Four particles on a line with contact forces, of masses 3, 3, 1 and ∞

In the 1D continuum (ħ = 1), four particles with masses 3, 3, 1 and ∞ have
H = p₁²/6 + p₂²/6 + p₃²/2 − 2δ(x₁₂) − δ(x₁₃) − 2δ(x₁₄) − δ(x₂₃) − 2δ(x₂₄).
E is the bottom of the spectrum, with particle 4 fixed, with no exchange symmetry imposed. Here xᵢⱼ = xᵢ − xⱼ.

Final and intermediate bounds are rounded outwards (lower ones down, upper ones up). Percentage gaps come from the printed bounds.

1. Pairs. If the momentum k is conjugate to a separation x, the lowest level of ak² − gδ(x) is −g²/(4a). A sum of such terms is at least the sum of their minima, and repulsions can be dropped. If each particle splits its kinetic energy equally among its attractive pairs, they get a = 1/9, 11/36, 1/18, 11/36, 1/18, and E ≥ −(4/(1/9) + 2/(11/36) + 2·4/(1/18))/4 = −513/11 ≥ −46.64.

2. Local energy. The kinks of ψ = exp(−(3/4)(4|x₁₂| + |x₁₃| + 8|x₁₄| + |x₂₃| + 8|x₂₄|)) cancel every δ. With the particles in a given order, ψ decays along each gap at a rate that sums the coefficients across it. Let Q = Σ (change of rate at a particle)²/(its mass). With rates in units of 3/4, Hψ/ψ = −(9/32)Q. Up to symmetry the orders are
1234: rates 13, 18, 16; Q = 13²/3 + 5²/3 + 2² = 206/3
1243: rates 13, 18, 2; Q = 13²/3 + 5²/3 + 2² = 206/3
1324: rates 13, 13, 16; Q = 13²/3 + 3²/3 = 178/3
1342: rates 13, 13, 13; Q = 13²/3 + 13²/3 = 338/3
1423: rates 13, 13, 2; Q = 13²/3 + 11²/3 + 2² = 302/3
3124: rates 2, 13, 16; Q = 2² + 11²/3 + 3²/3 = 142/3
By Barta's inequality the worst order, 1342, gives E ≥ −(9/32)·(338/3) = −507/16 ≥ −31.69.

3. The same ψ as a trial state. An order's weight is its relative multiplicity (1 unless marked) over the product of its rates:
Σ weights = 1/3744 + 1/468 + 1/2704 + 1/2197 + 1/338 + 1/416 = 151/17576 ≤ 0.0085913,
Σ weights·Q = (206/3)/3744 + (206/3)/468 + (178/3)/2704 + (338/3)/2197 + (302/3)/338 + (142/3)/416 = 659/1014 ≥ 0.64990,
so E ≤ −(9/32)·0.64990/0.0085913 ≤ −21.27.

Result: −31.69 ≤ E ≤ −21.27. Relative to the trial state's total binding, 21.27, the gaps are 119% (equal shares) and 49.0% (local energy). Orders equivalent to 1342 hold 5.3% of ψ², and those equivalent to 1423, with the largest weight, hold 34.4%.

The same argument bounds each pair of fragments. Their largest Q add up to one of these values, each shown for one split:
234 and 1: 9²/3 + 1² = 28
124 and 3: 12²/3 + 12²/3 = 96
123 and 4: 5²/3 + 5²/3 = 50/3
34 and 12: 4²/3 + 4²/3 = 32/3
24 and 13: 8²/3 + 1²/3 + 1² = 68/3
So the break-up threshold is at least −(9/32)·96 = −27, which is too low for −21.27 to prove binding.

Second case. Four particles with masses 3, 3, 1 and ∞ have
H = p₁²/6 + p₂²/6 + p₃²/2 − 2δ(x₁₂) + δ(x₁₃) − δ(x₁₄) + δ(x₂₃) − δ(x₂₄) − 2δ(x₃₄).

1. Pairs. If each particle splits its kinetic energy equally among its attractive pairs, they get a = 1/6, 1/12, 1/12, 1/2, and E ≥ −(4/(1/6) + 2/(1/12) + 4/(1/2))/4 = −14.

2. Local energy. The kinks of ψ = exp(−(1/4)(12|x₁₂| − 3|x₁₃| + 12|x₁₄| − 3|x₂₃| + 12|x₂₄| + 8|x₃₄|)) cancel every δ. With rates in units of 1/4, Hψ/ψ = −(1/32)Q. Up to symmetry the orders are
1234: rates 21, 18, 32; Q = 21²/3 + 3²/3 + 14² = 346
1243: rates 21, 18, 2; Q = 21²/3 + 3²/3 + 2² = 154
1324: rates 21, 29, 32; Q = 21²/3 + 8² + 3²/3 = 214
1342: rates 21, 29, 21; Q = 21²/3 + 8² + 21²/3 = 358
1423: rates 21, 29, 2; Q = 21²/3 + 27²/3 + 2² = 394
3124: rates 2, 29, 32; Q = 2² + 27²/3 + 3²/3 = 250
By Barta's inequality the worst order, 1423, gives E ≥ −(1/32)·394 = −197/16 ≥ −12.313.

3. The same ψ as a trial state.
Σ weights = 1/12096 + 1/756 + 1/19488 + 1/12789 + 1/1218 + 1/1856 ≤ 0.0028948,
Σ weights·Q = 346/12096 + 154/756 + 214/19488 + 358/12789 + 394/1218 + 250/1856 ≥ 0.72946,
so E ≤ −(1/32)·0.72946/0.0028948 ≤ −7.874.

Result: −12.313 ≤ E ≤ −7.874. Relative to the trial state's total binding, 7.874, the gaps are 77.8% (equal shares) and 56.4% (local energy). Orders equivalent to 1423 hold 28.4% of ψ², and those equivalent to 1243, with the largest weight, hold 45.7%.

The same argument bounds each pair of fragments. Their largest Q (0 for one without attraction) add up to one of these values, each shown for one split:
234 and 1: 9²/3 + 11² = 148
124 and 3: 24²/3 + 24²/3 = 384
123 and 4: 9²/3 + 15²/3 + 6² = 138
34 and 12: 8² + 12²/3 + 12²/3 = 160
24 and 13: 12²/3 = 48
So the break-up threshold is at least −(1/32)·384 = −12, which is too low for −7.874 to prove binding.

Third case. Four particles with masses 3, 3, 1 and ∞ have
H = p₁²/6 + p₂²/6 + p₃²/2 − 6δ(x₁₂) − 4δ(x₁₃) − 2δ(x₁₄) − 4δ(x₂₃) − 2δ(x₂₄) − δ(x₃₄).

1. Pairs. If each particle splits its kinetic energy equally among its pairs, they get a = 1/9, 2/9, 1/18, 2/9, 1/18, 1/6, and E ≥ −(36/(1/9) + 2·16/(2/9) + 2·4/(1/18) + 1/(1/6))/4 = −154.5.

2. Local energy. The kinks of ψ = exp(−(9|x₁₂| + 3|x₁₃| + 6|x₁₄| + 3|x₂₃| + 6|x₂₄| + |x₃₄|)) cancel every δ. With rates in units of 1, Hψ/ψ = −(1/2)Q. Up to symmetry the orders are
1234: rates 18, 18, 13; Q = 18²/3 + 5² = 133
1243: rates 18, 18, 7; Q = 18²/3 + 7² = 157
1324: rates 18, 19, 13; Q = 18²/3 + 1² + 6²/3 = 121
1342: rates 18, 19, 18; Q = 18²/3 + 1² + 18²/3 = 217
1423: rates 18, 19, 7; Q = 18²/3 + 12²/3 + 7² = 205
3124: rates 7, 19, 13; Q = 7² + 12²/3 + 6²/3 = 109
By Barta's inequality the worst order, 1342, gives E ≥ −(1/2)·217 = −108.5.

3. The same ψ as a trial state.
Σ weights = 1/4212 + 1/2268 + 1/4446 + 1/6156 + 1/2394 + 1/1729 = 55/26676 ≤ 0.0020618,
Σ weights·Q = 133/4212 + 157/2268 + 121/4446 + 217/6156 + 205/2394 + 109/1729 ≥ 0.31193,
so E ≤ −(1/2)·0.31193/0.0020618 ≤ −75.64.

Result: −108.5 ≤ E ≤ −75.64. Relative to the trial state's total binding, 75.64, the gaps are 104% (equal shares) and 43.4% (local energy). Orders equivalent to 1342 hold 7.9% of ψ², and those equivalent to 3124, with the largest weight, hold 28.1%.

The same argument bounds each pair of fragments. Their largest Q add up to one of these values, each shown for one split:
234 and 1: 9²/3 + 4² = 43
124 and 3: 15²/3 + 15²/3 = 150
123 and 4: 12²/3 + 6²/3 + 6² = 96
34 and 12: 1² + 9²/3 + 9²/3 = 55
24 and 13: 6²/3 + 3²/3 + 3² = 24
So the break-up threshold is at least −(1/2)·150 = −75, and the cluster is bound by at least 0.64.